The saturation field of a spin-(½, 3/2) Heisenberg strip with two sites, one triangle and one square per cell

Each cell n ∈ ℤ has spins aₙ and bₙ of lengths ½ and 3/2 (ħ = 1), and

H = H₀ − h Sᶻ_total, with H₀ = Σₙ [−0.75 aₙ·bₙ + aₙ·bₙ₊₁ + bₙ·aₙ₊₁ + aₙ·aₙ₊₂].

Bracket h_sat, the least h at which the polarized state is a ground state.

Bounds are rounded outwards (lower ones down, upper ones up), but values after ≈ are rounded to the nearest.

The polarized state has ⟨H₀⟩ = −0.75 × 3/4 + 2 × 3/4 + 1/4 = 1.1875 per cell. A magnon (one spin lowered by a step) of momentum k costs an eigenvalue of h + T, where the Hermitian matrix T has

T_aa = −2.875 + cos 2k, T_bb = −0.625, T_ab = √3 (−0.375 + cos k).

With u = cos k, det(h + T) = h² + 2u²h − 4.5h − 4.25u² + 2.25u + 2. This is h(h − 2.5) at k = 0 and h² − 2.5h − 4.5 at k = π. Over all k, the largest root in h occurs at k ≈ 0.592π. Below it a magnon lowers the energy, so h_sat ≥ h₁ = (12 + √19)/4 ≈ 4.08972.

For each spin let ν = s − Sᶻ and β = S⁺/√(2s). Then, summing the quadratic form over sites, H = const + β†(h + T)β + V, with

V = Σₙ [−0.75 ν(aₙ)ν(bₙ) + ν(aₙ)ν(bₙ₊₁) + ν(bₙ)ν(aₙ₊₁) + ν(aₙ)ν(aₙ₊₂) + (h − 0.625) ν(bₙ)(ν(bₙ) − 1)/3].

Magnons attract through ν(aₙ)ν(bₙ), so h₁ might not suffice.

From above, H is the sum of the translates of

K = −(3/8) (a₁·b₁ + a₂·b₂) + a₁·b₂ + (1/2) (b₁·a₂ + b₂·a₃) + a₁·a₃ − h[(1/3) (aᶻ₁ + aᶻ₂ + aᶻ₃) + (1/2) (bᶻ₁ + bᶻ₂)],

whose polarized state lies below all its states with 1, 2, 3 and 4 magnons beyond h ≈ 5.9353, 3.831, 3.023 and 2.235 respectively (no larger number needs more than the highest of these), so h_sat ≤ 5.936. Adding to K the best terms that cancel between translates gives 4.08973.

So 4.08972 ≤ h_sat ≤ 4.08973, which is within 0.00001 of h₁. The upper bound comes from K with the best terms added, by a separate certificate that is not printed.

With coupling g on aₙ·bₙ₊₁ + bₙ·aₙ₊₁ + aₙ·aₙ₊₂, the cluster a₁…b₃ confirms each h₁ as h_sat to 0.00001:

g | h₁ | reached at
0.25 | (3 + √109)/16 ≈ 0.8400 | k ≈ 0.902π
0.5 | (9 + √31)/8 ≈ 1.8210 | k ≈ 0.703π
1.5 | (39 + 3√19)/8 ≈ 6.5096 | k ≈ 0.557π
2 | (27 + √79)/4 ≈ 8.9720 | k ≈ 0.541π
3 | (42 + 3√21)/4 ≈ 13.9369 | k ≈ 0.526π